LiH₂⁴⁺ as a scalene triangle: a lower bound from the local energy of a combination of Slater functions

An electron moves around these fixed nuclei, with positions (x, y, z) in bohr:
  1: charge 3 at (0.03, −0.01, 0)
  2: charge 1 at (−0.29, 0.34, 0)
  3: charge 1 at (−0.49, −0.07, 0)
E is the ground-state energy. In atomic units, without the constant repulsion between the nuclei, H = −∇²/2 + V, where V is the sum over the nuclei of −(charge)/(distance from the nucleus). Write Δ for ∇².
A variational calculation with many Gaussians gives E ≈ −8.388 (computed). The task is to prove a lower bound without a basis set.

Terms that are alike share a coefficient, and are written as sums:
  Σ is over all the nuclei
  Σ_A is over nucleus 1
  Σ_B is over nucleus 2
  Σ_C is over nucleus 3
  Σ_K is over the pair (1, 2), 0.47 apart
  Σ_L is over the pair (2, 3), 0.46 apart
  Σ_M is over the pair (1, 3), 0.52 apart
Inside a sum, a is the electron's distance from the first nucleus and b from the second. So |∇a| = 1 and Δa = 2/a, and c = ∇a·∇b is the cosine of the angle between the directions to the two nuclei. Also r² = x² + y² + z².

For a positive function P, which may have cusps but no kink across a surface, the local energy of φ = P is
  W = Hφ/φ = V − ΔP/(2P).
For any state ψ, integration by parts gives ⟨ψ|H − W|ψ⟩ = ∫|∇ψ − ψ∇φ/φ|²/2 ≥ 0, so E ≥ inf W (Barta's inequality). If P is a linear combination of fixed functions, W ≥ a given bound is one linear constraint on the coefficients for each point, so the best bound comes from linear programs, and needs no integrals. Only a few constraints are active. Adding a multiple of f to P changes W at the rate ((V − W)f − Δf/2)/P. The sum of these rates, weighted by the active constraints' Lagrange multipliers, is the rate at which the best bound starts to change, so it gives the coefficient's sign. The exception is an f that outgrows P far away, as a negative coefficient would then make P negative. Limits are for ε → 0⁺. Where W diverges, the constraint is that its leading coefficient is not negative, and the rates are those of that coefficient. The rates use the printed coefficients. Multipliers and optimized values are only computed. The multipliers add up to 1, apart from those where W diverges, and negligible ones are left out. “Proved” means that P > 0 and W ≥ the bound were verified for all configurations by interval arithmetic on boxes, with 1/r as a coordinate far away, and with each pole bounded through its coefficient. Proved bounds are rounded down, and the gaps and their percentages come from the bounds and E as printed.

Far away, W tends to −k²/2 if P falls off as exp(−kr), so the bound can only approach E if k ≤ √(−2E) ≈ 4.10. Start with equal orbitals on all the nuclei, P = Σ(exp(−3.7a)). At a nucleus, W has a pole with coefficient 3.7/P minus the charge. For one nucleus of each kind:
  nucleus 1: P ≈ 1.317, coefficient −0.191
  nucleus 2: P ≈ 1.358, coefficient 1.725
  nucleus 3: P ≈ 1.329, coefficient 1.784
A negative pole leaves W unbounded below, so this gives no bound.

Each new term comes from a scan of simple ones, with exponents and constants sized from the variational calculation. Every candidate in turn is added, with all the coefficients roughly optimized, and is set aside if that fails or makes them very large. One of the rest is picked by how close its bound comes to the computed E, with a penalty for a long formula. The other candidates shown are sampled afterwards, favouring those that gain, but leaving out any that beat it or nearly tie. Pairs of the candidates shown are tried too, though some may be skipped. A pair is kept only if it looks clearly better than those tried that include the term picked and have no tiny coefficient. The search also tries dropping a term that it added earlier. These tries are reported only when they are adopted.

Round 1. About 140 candidates are tried for a term βf, including these:
  f = Σ_M(exp(−3.7a)/(1 + b)), Δf = Σ_M((−7.4/(a(1 + b)) + 13.69/(1 + b) − 2/(b(1 + b)²) + 7.4c/(1 + b)² + 2/(1 + b)³) exp(−3.7a)).
  f = exp(−3.7√(0.2 + r²)), Δf = (13.69r²/(0.2 + r²) + 3.7r²/((0.2 + r²)√(0.2 + r²)) − 11.1/√(0.2 + r²)) exp(−3.7√(0.2 + r²)).
  f = exp(−3.7√(0.5 + r²)), Δf = (13.69r²/(0.5 + r²) + 3.7r²/((0.5 + r²)√(0.5 + r²)) − 11.1/√(0.5 + r²)) exp(−3.7√(0.5 + r²)).
  f = Σ_K((a + b) exp(−1.85a − 1.85b)), Δf = Σ_K((2/a − 3.7(a + b)/a + 2/b − 3.7(a + b)/b − 7.4(1 + c) + 6.845(1 + c)(a + b)) exp(−1.85a − 1.85b)). It outgrows P far away, so β ≥ 0.
With all the coefficients optimized again:
  f | best β | bound
  Σ_M(exp(−3.7a)/(1 + b)) | 4.9 | −10.4
  exp(−3.7√(0.2 + r²)) | −1.1 | −14.5
  exp(−3.7√(0.5 + r²)) | −1.5 | −14.3
  Σ_K((a + b) exp(−1.85a − 1.85b)) | no bound
Keep Σ_M(exp(−3.7a)/(1 + b)), so that P = Σ(exp(−3.7a)) + β Σ_M(exp(−3.7a)/(1 + b)).
With β = 5, E ≥ −10.36 is proved, which leaves a gap of 2.0 to the computed E.
At the optimum, the active constraint is:
  (1) (−0.11, 0.23, 0), 0.21 from nucleus 2: multiplier 1

Round 2. About 140 candidates are tried for a term γf, including these:
  f = Σ_C(a exp(−6a)), Δf = Σ_C((2/a − 24 + 36a) exp(−6a)).
  f = Σ_A(a² exp(−3.7a)), Δf = Σ_A((6 − 22.2a + 13.69a²) exp(−3.7a)). It outgrows P far away, so γ ≥ 0.
  f = Σ_B(a exp(−3.7a)), Δf = Σ_B((2/a − 14.8 + 13.69a) exp(−3.7a)). It outgrows P far away, so γ ≥ 0.
  f = Σ_A(exp(−6a)), Δf = Σ_A((36 − 12/a) exp(−6a)).
  f = Σ_K(exp(−3.7b)/(1 + a)), Δf = Σ_K((−7.4/(b(1 + a)) + 13.69/(1 + a) − 2/(a(1 + a)²) + 7.4c/(1 + a)² + 2/(1 + a)³) exp(−3.7b)).
  f = Σ_K(exp(−1.85a − 1.85b)), Δf = Σ_K((−3.7/a − 3.7/b + 6.845(1 + c)) exp(−1.85a − 1.85b)).
With all the coefficients optimized again:
  f | rate at (1) | best γ | bound
  Σ_C(a exp(−6a)) | −0.057 | −3.0 | −10.17
  Σ_A(a² exp(−3.7a)) | −0.16 | no gain (meaning under about 1% of what is left to gain)
  Σ_B(a exp(−3.7a)) | −0.066 | no gain
  Σ_A(exp(−6a)) | −0.32 | −0.90 | −10.12
  Σ_K(exp(−3.7b)/(1 + a)) | 1.3 | 3.7 | −9.73
  Σ_K(exp(−1.85a − 1.85b)) | 1.4 | 3.4 | −9.17
Keep Σ_K(exp(−1.85a − 1.85b)), so that P = Σ(exp(−3.7a)) + β Σ_M(exp(−3.7a)/(1 + b)) + γ Σ_K(exp(−1.85a − 1.85b)).
With γ = 3 and β = 8, E ≥ −9.18 is proved, which leaves a gap of 0.79.
At the optimum, the active constraints are:
  (1) (0.28, 0.1, 0), 0.27 from nucleus 1: multiplier 0.54
  (2) (−0.35, −0.03, 0.39), 0.42 from nucleus 3: multiplier 0.46

Round 3. So far k = 3.7. Try other values in P = Σ(exp(−ka)) + β Σ_M(exp(−ka)/(1 + b)) + γ Σ_K(exp(−0.5ka − 0.5kb)), optimizing the coefficients for each:
  k = 2.9: −17.12
  k = 3.2: −10.82
  k = 3.5: −9.11
  k = 3.7: −9.17
  k = 3.8: −9.32
  k = 4: −9.74
Keep k = 3.5, so that P = Σ(exp(−3.5a)) + β Σ_M(exp(−3.5a)/(1 + b)) + γ Σ_K(exp(−1.75a − 1.75b)).
With γ = 3 and β = 11, E ≥ −9.12 is proved, which leaves a gap of 0.73.
At the optimum, the active constraints are:
  (1) (0.17, 0.16, 0), 0.22 from nucleus 1: multiplier 0.74
  (2) (−0.47, 0.17, 0), 0.24 from nucleus 3: multiplier 0.26

Round 4. About 140 candidates are tried for a term δf, including these:
  f = Σ_L((a − b) exp(−3.5a)), Δf = Σ_L((2/a − 2/b − 14 + 7b/a + 12.25a − 12.25b + 7c) exp(−3.5a)).
  f = Σ_C(exp(−3.5a)), Δf = Σ_C((12.25 − 7/a) exp(−3.5a)).
  f = Σ_A(a exp(−3.5a)), Δf = Σ_A((2/a − 14 + 12.25a) exp(−3.5a)). It outgrows P far away, so δ ≥ 0.
  f = Σ_L(exp(−0.7a − 2.8b)), Δf = Σ_L((−1.4/a − 5.6/b + 0.49(17 + 8c)) exp(−0.7a − 2.8b)).
  f = Σ_M((a² − b²) exp(−6a)), Δf = Σ_M((−36a + 12b²/a + 36a² − 36b² + 24bc) exp(−6a)).
With all the coefficients optimized again:
  f | rates at (1), (2) | weighted sum | best δ | bound
  Σ_L((a − b) exp(−3.5a)) | 0.065, 0.83 | 0.26 | 0.62 | −9.01
  Σ_C(exp(−3.5a)) | −0.172, 0.501 | 0.0030 | no gain
  Σ_A(a exp(−3.5a)) | −0.065, −0.032 | −0.056 | no gain
  Σ_L(exp(−0.7a − 2.8b)) | −0.18, 0.95 | 0.11 | 0.82 | −9.08
  Σ_M((a² − b²) exp(−6a)) | −0.30, 0.040 | −0.21 | −0.99 | −8.95
Keep Σ_M((a² − b²) exp(−6a)), so that P = Σ(exp(−3.5a)) + β Σ_M(exp(−3.5a)/(1 + b)) + γ Σ_K(exp(−1.75a − 1.75b)) + δ Σ_M((a² − b²) exp(−6a)).
With δ = −1, γ = 4 and β = 9, E ≥ −8.96 is proved, which leaves a gap of 0.57.
At the optimum, the active constraints are:
  (1) (0.07, 0.06, 0.23), 0.24 from nucleus 1: multiplier 0.5
  (2) (−0.43, 0.08, 0.21), 0.26 from nucleus 3: multiplier 0.5

Round 5. About 140 candidates are tried for a term ηf, including these:
  f = z² exp(−6√(0.2 + r²)), Δf = (2 + 36r²z²/(0.2 + r²) + 6r²z²/((0.2 + r²)√(0.2 + r²)) − 42z²/√(0.2 + r²)) exp(−6√(0.2 + r²)).
  f = Σ_B(exp(−6a)), Δf = Σ_B((36 − 12/a) exp(−6a)).
  f = Σ_L((a − b) exp(−3.5a)).
  f = Σ_L((a² − b²) exp(−6a)), Δf = Σ_L((−36a + 12b²/a + 36a² − 36b² + 24bc) exp(−6a)).
With all the coefficients optimized again:
  f | rates at (1), (2) | weighted sum | best η | bound
  z² exp(−6√(0.2 + r²)) | 0.0056, −0.0019 | 0.0019 | no gain
  Σ_B(exp(−6a)) | −0.15, −0.19 | −0.17 | −0.45 | −8.89
  Σ_L((a − b) exp(−3.5a)) | 0.056, 0.45 | 0.25 | 1.0 | −8.83
  Σ_L((a² − b²) exp(−6a)) | 0.029, 0.16 | 0.095 | 1.6 | −8.86
Keep Σ_L((a − b) exp(−3.5a)), so that P = Σ(exp(−3.5a)) + β Σ_M(exp(−3.5a)/(1 + b)) + γ Σ_K(exp(−1.75a − 1.75b)) + δ Σ_M((a² − b²) exp(−6a)) + η Σ_L((a − b) exp(−3.5a)).
With η = 1, δ = −1.2, γ = 5 and β = 12, E ≥ −8.84 is proved, which leaves a gap of 0.45.
At the optimum, the active constraints are:
  (1) (0.1, 0.05, 0.27), 0.29 from nucleus 1: multiplier 0.56
  (2) (−0.36, −0.13, 0.35), 0.38 from nucleus 3: multiplier 0.44
  (3) (ε − 0.29, 0.34, 0), on nucleus 2: the coefficient of 1/ε in W, multiplier 0.14

Round 6. About 130 candidates are tried for a term ζf, including these:
  f = Σ_B(a exp(−6a)), Δf = Σ_B((2/a − 24 + 36a) exp(−6a)).
  f = Σ_M(exp(−2.8a − 0.7b)), Δf = Σ_M((−5.6/a − 1.4/b + 0.49(17 + 8c)) exp(−2.8a − 0.7b)).
  f = Σ_A(exp(−6a)).
  f = exp(−6√(0.5 + r²)), Δf = (36r²/(0.5 + r²) + 6r²/((0.5 + r²)√(0.5 + r²)) − 18/√(0.5 + r²)) exp(−6√(0.5 + r²)).
  f = Σ_B(a exp(−10a)), Δf = Σ_B((2/a − 40 + 100a) exp(−10a)).
With all the coefficients optimized again:
  f | rates at (1), (2), (3) | weighted sum | best ζ | bound
  Σ_B(a exp(−6a)) | −0.021, −0.011, −0.21 | −0.046 | −1.2 | −8.81
  Σ_M(exp(−2.8a − 0.7b)) | 0.028, 0.068, −0.041 | 0.040 | 3.3 | −8.77
  Σ_A(exp(−6a)) | −0.079, −0.12, −0.013 | −0.099 | −0.77 | −8.76
  exp(−6√(0.5 + r²)) | 0.0081, 0.0034, −0.0014 | 0.0058 | 27 | −8.74
  Σ_B(a exp(−10a)) | −0.011, −0.013, −0.21 | −0.041 | −2.0 | −8.82
Keep exp(−6√(0.5 + r²)), so that P = Σ(exp(−3.5a)) + β Σ_M(exp(−3.5a)/(1 + b)) + γ Σ_K(exp(−1.75a − 1.75b)) + δ Σ_M((a² − b²) exp(−6a)) + η Σ_L((a − b) exp(−3.5a)) + ζ exp(−6√(0.5 + r²)).
With ζ = 30, η = 0.9, δ = −1.7, γ = 4 and β = 9.86, E ≥ −8.75 is proved, which leaves a gap of 0.36.
At the optimum, the active constraints are:
  (1) (−0.39, −0.05, 0.35), 0.36 from nucleus 3: multiplier 0.632
  (2) (0.03, 0.1, 0.13), 0.17 from nucleus 1: multiplier 0.36
  (3) (−0.29, 0.37, 0), 0.030 from nucleus 2: multiplier 0.008

Round 7. About 130 candidates are tried for a term κf, including these:
  f = Σ_K((a + b) exp(−1.75a − 1.75b)), Δf = Σ_K((2/a − 3.5(a + b)/a + 2/b − 3.5(a + b)/b − 7(1 + c) + 6.125(1 + c)(a + b)) exp(−1.75a − 1.75b)). It outgrows P far away, so κ ≥ 0.
  f = Σ_M((b² − a²) exp(−6b)), Δf = Σ_M((12a²/b − 36b − 36a² + 24ac + 36b²) exp(−6b)).
  f = Σ_L((b² − a²) exp(−10b)), Δf = Σ_L((20a²/b − 60b − 100a² + 40ac + 100b²) exp(−10b)).
  f = Σ_K((a + b)² exp(−1.75a − 1.75b)), Δf = Σ_K((4(a + b)/a − 3.5(a + b)²/a + 4(a + b)/b − 3.5(a + b)²/b + 4(1 + c) − 14(1 + c)(a + b) + 6.125(1 + c)(a + b)²) exp(−1.75a − 1.75b)). It outgrows P far away, so κ ≥ 0.
  f = x exp(−6√(0.5 + r²)), Δf = (36r²x/(0.5 + r²) + 6r²x/((0.5 + r²)√(0.5 + r²)) − 30x/√(0.5 + r²)) exp(−6√(0.5 + r²)).
  f = Σ_L((a + b)² exp(−1.75a − 1.75b)), Δf = Σ_L((4(a + b)/a − 3.5(a + b)²/a + 4(a + b)/b − 3.5(a + b)²/b + 4(1 + c) − 14(1 + c)(a + b) + 6.125(1 + c)(a + b)²) exp(−1.75a − 1.75b)). It outgrows P far away, so κ ≥ 0.
  f = Σ_C(exp(−3.5a)).
With all the coefficients optimized again:
  f | rates at (1), (2), (3) | weighted sum | best κ | bound
  Σ_K((a + b) exp(−1.75a − 1.75b)) | 0.13, −0.33, −1.7 | −0.050 | no gain
  Σ_M((b² − a²) exp(−6b)) | 0.10, 0.00076, 0.054 | 0.064 | 0.40 | −8.72
  Σ_L((b² − a²) exp(−10b)) | 0.056, −0.000071, −0.011 | 0.035 | 0.66 | −8.72
  Σ_K((a + b)² exp(−1.75a − 1.75b)) | 0.075, −0.47, −2.9 | −0.15 | no gain
  x exp(−6√(0.5 + r²)) | −0.0066, 0.00039, 0.010 | −0.0040 | −32 | −8.66
  Σ_L((a + b)² exp(−1.75a − 1.75b)) | −0.0064, −0.30, −2.9 | −0.14 | no gain
  Σ_C(exp(−3.5a)) | 0.246, −0.285, −1.52 | 0.041 | 0.42 | −8.73
Keep x exp(−6√(0.5 + r²)), so that P = Σ(exp(−3.5a)) + β Σ_M(exp(−3.5a)/(1 + b)) + γ Σ_K(exp(−1.75a − 1.75b)) + δ Σ_M((a² − b²) exp(−6a)) + η Σ_L((a − b) exp(−3.5a)) + ζ exp(−6√(0.5 + r²)) + κx exp(−6√(0.5 + r²)).
With κ = −32, ζ = 37, η = 0.8, δ = −2, γ = 4.4 and β = 11.69, E ≥ −8.68 is proved, which leaves a gap of 0.29.

In all, P = Σ(exp(−3.5a)) + 11.69 Σ_M(exp(−3.5a)/(1 + b)) + 4.4 Σ_K(exp(−1.75a − 1.75b)) − 2 Σ_M((a² − b²) exp(−6a)) + 0.8 Σ_L((a − b) exp(−3.5a)) + 37 exp(−6√(0.5 + r²)) − 32x exp(−6√(0.5 + r²))
gives E ≥ −8.68. The gap is 3.5% of the binding energy, −E.